The one-dimensional soft-Coulomb model of [H–He–H–H]²⁺

Three electrons on a continuous line repel by w(r) = 1/√(r² + 0.25), in atomic units. Fixed nuclei of charges 1, 2, 1 and 1 at x = −4.5, −1.5, 1.5 and 4.5 attract each with v(x) = −1/√((x + 4.5)² + 0.25) − 2/√((x + 1.5)² + 0.25) − 1/√((x − 1.5)² + 0.25) − 1/√((x − 4.5)² + 0.25). E is the lowest quartet. Nuclear repulsion is not included.

Bounds, including those on v, orbital energies and Onsager's cost, are rounded outwards (lower ones down, upper ones up). Gaps come from the printed numbers.

Cutting the line at ±10 with Neumann conditions can only lower E, and v ≥ −0.572 outside. With one, two or three electrons out there, their repulsion dropped and the rest bounded as below, the energy is at least −5.578 − 0.572 = −6.150, −3.530 − 2 × 0.572 = −4.674 or −3 × 0.572 = −1.716. So a lower bound for |x| < 10 holds on the whole line, up to −6.150.

At the nuclei, v(−4.5) = −2 − 2/√9.25 − 1/√36.25 − 1/√81.25 = −2.935, v(−1.5) = −1/√9.25 − 4 − 1/√9.25 − 1/√36.25 = −4.824, v(1.5) = −1/√36.25 − 2/√9.25 − 2 − 1/√9.25 = −3.152 and v(4.5) = −1/√81.25 − 2/√36.25 − 1/√9.25 − 2 = −2.772. Inside the cuts, orbitals 1 to 7 have energies of at least −3.530, −2.424, −2.219, −1.991, −1.791, −1.306, −1.007. Dropping w gives E ≥ −3.530 − 2.424 − 2.219 = −8.173.

Onsager: w is positive definite, so the three electrons with countercharges 0.5, 0.9, 0.5 and 0.4 at −4.5, −1.5, 1.5 and 4.5 have energy ≥ 0, self-terms included. In place of their repulsion, v becomes −0.5/√((x + 4.5)² + 0.25) − 1.1/√((x + 1.5)² + 0.25) − 0.5/√((x − 1.5)² + 0.25) − 0.6/√((x − 4.5)² + 0.25), at a cost of ½(3 + 0.5² + 0.9² + 0.5² + 0.4²)w(0) + 1.1w(3) + 0.61w(6) + 0.2w(9) ≤ 4.956. The new levels inside the cuts give E ≥ −1.776 − 1.209 − 1.057 − 4.956 = −8.998, worse than dropping w.

A preliminary trial state gives E ≤ −7.2. Bazley's inequality w ≥ P[P(w + c)⁻¹P]⁻¹P − c holds for any projection P and shift c > 0. If P keeps the orbital products with energy under the cutoff −7.2 + 3c, all others stay at or above −7.2, and a finite matrix gives the bound. Projected singly, the pairs in the orbitals (1,2,3), even or odd under exchange, would trade means for harmonic means:
pair | number | ⟨w⟩ | 1/⟨1/(w + 0.1)⟩ − 0.1
(1,2) odd | 1 | 0.458 − 0.036 ≈ 0.422 | 0.366
(1,3) odd | 1 | 0.486 − 0.042 ≈ 0.444 | 0.382
(2,3) odd | 1 | 0.333 − 0.098 ≈ 0.235 | 0.205
First order is about −8.173 + 0.422 + 0.444 + 0.235 ≈ −7.072. The cutoff −6.9 keeps nine quartets and gives −7.233. The best trial state's main configurations in the first eight orbitals have these uncertified weights.
orbitals | energy | in that matrix's lowest state | in the best trial state
(1,2,3) | −3.530 − 2.424 − 2.219 = −8.173 | 0.8250 | 0.7990
(1,3,4) | −3.530 − 2.219 − 1.991 = −7.740 | 0.1020 | 0.1166
(1,2,5) | −3.530 − 2.424 − 1.791 = −7.745 | 0.0482 | 0.0538
(1,3,5) | −3.530 − 2.219 − 1.791 = −7.540 | 0.0130 | 0.0138
(1,2,6) | −3.530 − 2.424 − 1.306 = −7.260 | 0.0067 | 0.0079
(1,4,5) | −3.530 − 1.991 − 1.791 = −7.312 | 0.0029 | 0.0041
(1,2,7) | −3.530 − 2.424 − 1.007 = −6.961 | 0.0009 | 0.0013
all others | – | 0.0013 | 0.0035

Rayleigh–Ritz with walls at ±10 gives upper bounds, and gaps are relative to w's effect, 0.968.
c | cutoff | Neumann states | lower | upper | gap | time
0.1 | −6.9 | 9 | −7.233 | −7.199 | 3.5% | 30 ms
0.3 | −6.3 | 23 | −7.214 | −7.202 | 1.2% | 30 ms
0.7 | −5.1 | 66 | −7.2072 | −7.2042 | 0.31% | 40 ms
1.5 | −2.7 | 301 | −7.20566 | −7.20511 | 0.057% | 70 ms
3 | 1.8 | 1203 | −7.20535 | −7.20524 | 0.011% | 0.66 s
With fewer states, Neumann cuts at ±5 give −7.567 inside but only −8.008 outside, and walls there give −6.770. Neumann cuts at ±7 give −7.210 inside and −6.537 outside, and walls there give −7.201. Altogether −7.20535 ≤ E ≤ −7.20524.

Moving the four nuclei gives:
spacings | nuclear repulsion | that plus E
2, 2, 2 | 5w(2) + 3w(4) + w(6) = 3.3357 | [−4.9433, −4.9417]
2.5, 2.5, 2.5 | 5w(2.5) + 3w(5) + w(7.5) = 2.6912 | [−4.95963, −4.95894]
3, 3, 3 | 5w(3) + 3w(6) + w(9) = 2.253203 | [−4.95215, −4.95203]
3.5, 3.5, 3.5 | 5w(3.5) + 3w(7) + w(10.5) = 1.9368 | [−4.94506, −4.94484]
4.5, 4.5, 4.5 | 5w(4.5) + 3w(9) + w(13.5) = 1.5112 | [−4.94414, −4.94410]
So along this path the total has a local minimum between (2, 2, 2) and (3, 3, 3).